Spectral gap of wires joined as an octahedron

The wires are AB, AE, BF, CE, DF of length 1; BD of length 2; AC, AD, BC, CF, DE, EF of length 3. The Hamiltonian is −d²/dx², with ψ continuous and outgoing slopes that add up to zero at each vertex, so λ₁ = 0. Bound the gap λ₂. Then enclose the next levels.

Bounds are rounded outwards (lower ones down, upper ones up). Percentages and ratios come from the printed bounds.

The closed walk AEFDECFBDACBA uses every wire once, so the graph can be cut open into a ring of length 25: λ₂ ≥ 4π²/625 ≥ 0.0631.

From above, take ψ linear on each wire, with A = 1, B = −3, C = 12, D = −11, E = 4, F = −5.

wire | ℓ | ∫ψ′² | ∫ψ | ∫ψ²
AB | 1 | 16 | −1 | 7/3
AC | 3 | 121/3 | 39/2 | 157
AD | 3 | 48 | −15 | 111
AE | 1 | 9 | 5/2 | 7
BC | 3 | 75 | 27/2 | 117
BD | 2 | 32 | −14 | 326/3
BF | 1 | 4 | −4 | 49/3
CE | 1 | 64 | 8 | 208/3
CF | 3 | 289/3 | 21/2 | 109
DE | 3 | 75 | −21/2 | 93
DF | 1 | 36 | −8 | 67
EF | 3 | 27 | −3/2 | 21
all | 25 | 1568/3 | 0 | 2636/3

Its mean is zero, so λ₂ ≤ (1568/3)/(2636/3) = 392/659 ≤ 0.5949.

On all such functions, ∫ψ′² − 0.57∫ψ² has the diagonal (1.147, 1.503, 0.1, 0.4567, 1.147, 1.147) and the off-diagonals −1.095 for ℓ = 1, −0.69 for ℓ = 2 and −0.6183 for ℓ = 3. Of its pivots 1.15, 0.458, −3.43, 0.570, 2.65, 0.600, one is negative, so these functions' gap exceeds 0.57. The rest of a general ψ vanishes at the vertices, adds its energy without a cross term, and costs at least π²/9. By Cauchy–Schwarz, 1/λ₂ ≤ 1/0.57 + 9/π², so λ₂ ≥ 0.3750. Dividing the wires into equal elements, the same two arguments give:

length | nodes | lower | upper | width/upper | time
1 | 19 | 0.454 | 0.476 | 4.6% | 2 ms
1/2 | 44 | 0.4572 | 0.4627 | 1.2% | 3 ms
1/4 | 94 | 0.4580 | 0.4594 | 0.30% | 6 ms
1/8 | 194 | 0.45817 | 0.45852 | 0.076% | 40 ms

On a wire of length ℓ, a solution of energy k² is fixed by its end values, which allows an exact count. The number of levels below k² is Σ⌊kℓ/π⌋ plus the number of negative Gaussian pivots of the vertex matrix with diagonal Σ cot kℓ and off-diagonals −1/sin kℓ.

Here every kℓ is below π, so only the pivots count.

k | pivots, A to F | count
0.67693 | 1.50, 0.512, −11.4, 0.253, 3.53, 0.00073 | 1
0.67694 | 1.50, 0.512, −11.5, 0.253, 3.53, −0.0015 | 2

The count alone gives 0.458234 ≤ λ₂ ≤ 0.458248, and its lower bound is 7.3 times the first one.

The same count encloses the next levels, here beside Friedlander's lower bound (nπ/50)² and the levels ((n − 1)π/25)² of an interval, which are no bound in general.

n | Friedlander | interval | lower | upper
3 | 0.0355 | 0.0632 | 0.6168 | 0.6169
4 | 0.0631 | 0.142 | 0.6827 | 0.6828
5 | 0.0986 | 0.253 | 0.8698 | 0.8699
6 | 0.142 | 0.395 | 0.9141 | 0.9142
7 | 0.193 | 0.568 | 1.246 | 1.248
8 | 0.252 | 0.774 | 1.542 | 1.543
9 | 0.319 | 1.01 | 1.968 | 1.969
10 | 0.394 | 1.28 | 2.863 | 2.864
11 | 0.477 | 1.58 | 3.070 | 3.072
12 | 0.568 | 1.91 | 3.220 | 3.221